Ground state of a quantum graph with one independent loop and twelve Dirichlet ends

The wires are AB, AC, BD, CE, DG, EF, FM, GH, GI, HK, IJ, JL, KM, LN, AO, BO, CO, DO, EO, FO, HO, IO, JO, KO, LO, MO of length 1. On each, the Hamiltonian is −d²/dx². At an end marked O, ψ = 0. At the vertices A to N, ψ is continuous and its outgoing slopes add up to zero. Bound the lowest level λ₁.

Bounds are rounded outwards (lower ones down, upper ones up), and the tabulated energies are rounded up. Gaps come from the printed bounds.

The total length is 26, and cutting LN would isolate a part from O, so rearrangement onto an interval with one free end gives λ₁ ≥ π²/2704 ≥ 0.00365.

The torsion function w solves −w″ = 1. Its vertex values, named after the vertices, obey Σ(own − neighbour's)/ℓ = Σℓ/2, summed over a vertex's wires, of lengths ℓ:

6A − 2B − 2C = 3
−2A + 6B − 2D = 3
−2A + 6C − 2E = 3
−2B + 6D − 2G = 3
−2C + 6E − 2F = 3
−2E + 6F − 2M = 3
−2D + 6G − 2H − 2I = 3
−2G + 6H − 2K = 3
−2G + 6I − 2J = 3
−2I + 6J − 2L = 3
−2H + 6K − 2M = 3
−2J + 6L − 2N = 3
−2F − 2K + 6M = 3
−2L + 2N = 1

So (A, B, C, D, E, F, G, H, I, J, K, L, M, N) = (229, 240, 225, 269, 224, 225, 345, 269, 275, 258, 240, 277, 229, 351)/148.

wire | ℓ | w, with x from the first end | maximum | ∫w | ∫w²
AB | 1 | 229/148 + 85x/148 − x²/2 | 1.712 at x = 85/148 | 1.668 | 2.783
AC | 1 | 229/148 + 35x/74 − x²/2 | 1.659 at x = 35/74 | 1.617 | 2.617
BD | 1 | 60/37 + 103x/148 − x²/2 | 1.864 at x = 103/148 | 1.803 | 3.255
CE | 1 | 225/148 + 73x/148 − x²/2 | 1.642 at x = 73/148 | 1.600 | 2.562
DG | 1 | 269/148 + 75x/74 − x²/2 | 2.331 at G | 2.158 | 4.679
EF | 1 | 56/37 + 75x/148 − x²/2 | 1.642 at x = 75/148 | 1.600 | 2.562
FM | 1 | 225/148 + 39x/74 − x²/2 | 1.659 at x = 39/74 | 1.617 | 2.617
GH | 1 | 345/148 − x/74 − x²/2 | 2.331 at G | 2.158 | 4.679
GI | 1 | 345/148 + x/37 − x²/2 | 2.331 at x = 1/37 | 2.178 | 4.763
HK | 1 | 269/148 + 45x/148 − x²/2 | 1.864 at x = 45/148 | 1.803 | 3.255
IJ | 1 | 275/148 + 57x/148 − x²/2 | 1.932 at x = 57/148 | 1.884 | 3.552
JL | 1 | 129/74 + 93x/148 − x²/2 | 1.941 at x = 93/148 | 1.891 | 3.578
KM | 1 | 60/37 + 63x/148 − x²/2 | 1.712 at x = 63/148 | 1.668 | 2.783
LN | 1 | 277/148 + x − x²/2 | 2.3716 at N | 2.205 | 4.884
AO | 1 | 229/148 − 155x/148 − x²/2 | 1.547 at A | 0.857 | 0.935
BO | 1 | 60/37 − 83x/74 − x²/2 | 60/37 at B | 0.894 | 1.020
CO | 1 | 225/148 − 151x/148 − x²/2 | 1.520 at C | 0.843 | 0.905
DO | 1 | 269/148 − 195x/148 − x²/2 | 1.818 at D | 0.992 | 1.261
EO | 1 | 56/37 − 75x/74 − x²/2 | 56/37 at E | 0.840 | 0.898
FO | 1 | 225/148 − 151x/148 − x²/2 | 1.520 at F | 0.843 | 0.905
HO | 1 | 269/148 − 195x/148 − x²/2 | 1.818 at H | 0.992 | 1.261
IO | 1 | 275/148 − 201x/148 − x²/2 | 1.858 at I | 1.012 | 1.314
JO | 1 | 129/74 − 46x/37 − x²/2 | 1.743 at J | 0.955 | 1.167
KO | 1 | 60/37 − 83x/74 − x²/2 | 60/37 at K | 0.894 | 1.020
LO | 1 | 277/148 − 203x/148 − x²/2 | 1.872 at L | 1.019 | 1.332
MO | 1 | 229/148 − 155x/148 − x²/2 | 1.547 at M | 0.857 | 0.935

For a positive function, the least value of −w″/w is a lower bound (Barta), so λ₁ ≥ 1/max w ≥ 0.4216. As a trial state, w gives λ₁ ≤ ∫w/∫w² ≈ 36.85/61.52, at most 0.5990.

Grounding one more vertex (ψ = 0 there) gives a lowest level of at most λ₂. The new torsion function peaks at 2.363 for A, 2.350 for B, 2.368 for C, 2.309 for D, 2.369 for E, 2.368 for F, 57/26 for G, 2.309 for H, 2 for I, 2.041 for J, 2.350 for K, 2.207 for L, 2.363 for M and 2.270 for N. With I grounded it has A = 3/2, B = 3/2, C = 3/2, D = 3/2, E = 3/2, F = 3/2, G = 3/2, H = 3/2, J = 1, K = 3/2, L = 3/2, M = 3/2, N = 2 and peaks at N, so Barta gives λ₂ ≥ 0.500.

With more digits, the energy of w is 36.849/61.523 ≈ 0.59895, and its variance is 26/61.523 − 0.59895² ≈ 0.06387. Temple's inequality needs λ₂ above that energy, so 0.5 is of no use with w. Each further step solves −v″ = w and replaces w by v. The table gives its energy and variance, and Temple's bound both with λ₂ ≥ 0.5 and with λ₂ ≥ 0.707, which an exact count of levels proves.

step | upper | variance | lower, with 0.5 | with 0.707 | smaller gap/upper | time so far
1 | 0.59895 | 0.06387 | no bound | 0.0078 | 99% | <1 ms
2 | 0.5823 | 0.00314 | no bound | 0.5571 | 4.3% | 3 ms
3 | 0.5759 | 0.00155 | no bound | 0.5640 | 2.1% | 7 ms
4 | 0.5724 | 0.00087 | no bound | 0.5659 | 1.1% | 10 ms

With the bound on λ₂ at 1.24 times the last energy, this converges slowly. On a wire of length ℓ, a solution of energy k² is fixed by its end values, which allows an exact count. The number of levels below k² is Σ⌊kℓ/π⌋ plus the number of negative Gaussian pivots of the vertex matrix with diagonal Σ cot kℓ and off-diagonals −1/sin kℓ.

Here every kℓ is below π, so only the pivots count.

k | pivots, A to N | count
0.753 | 3.20, 2.53, 2.36, 2.29, 2.27, 2.26, 2.25, 2.25, 1.85, 2.05, 1.93, 2.09, 1.01, 8.4×10⁻⁵ | 0
0.7531 | 3.20, 2.53, 2.36, 2.29, 2.27, 2.26, 2.25, 2.25, 1.85, 2.05, 1.93, 2.09, 1.01, −0.00074 | 1

The count alone gives 0.56700 ≤ λ₁ ≤ 0.56716.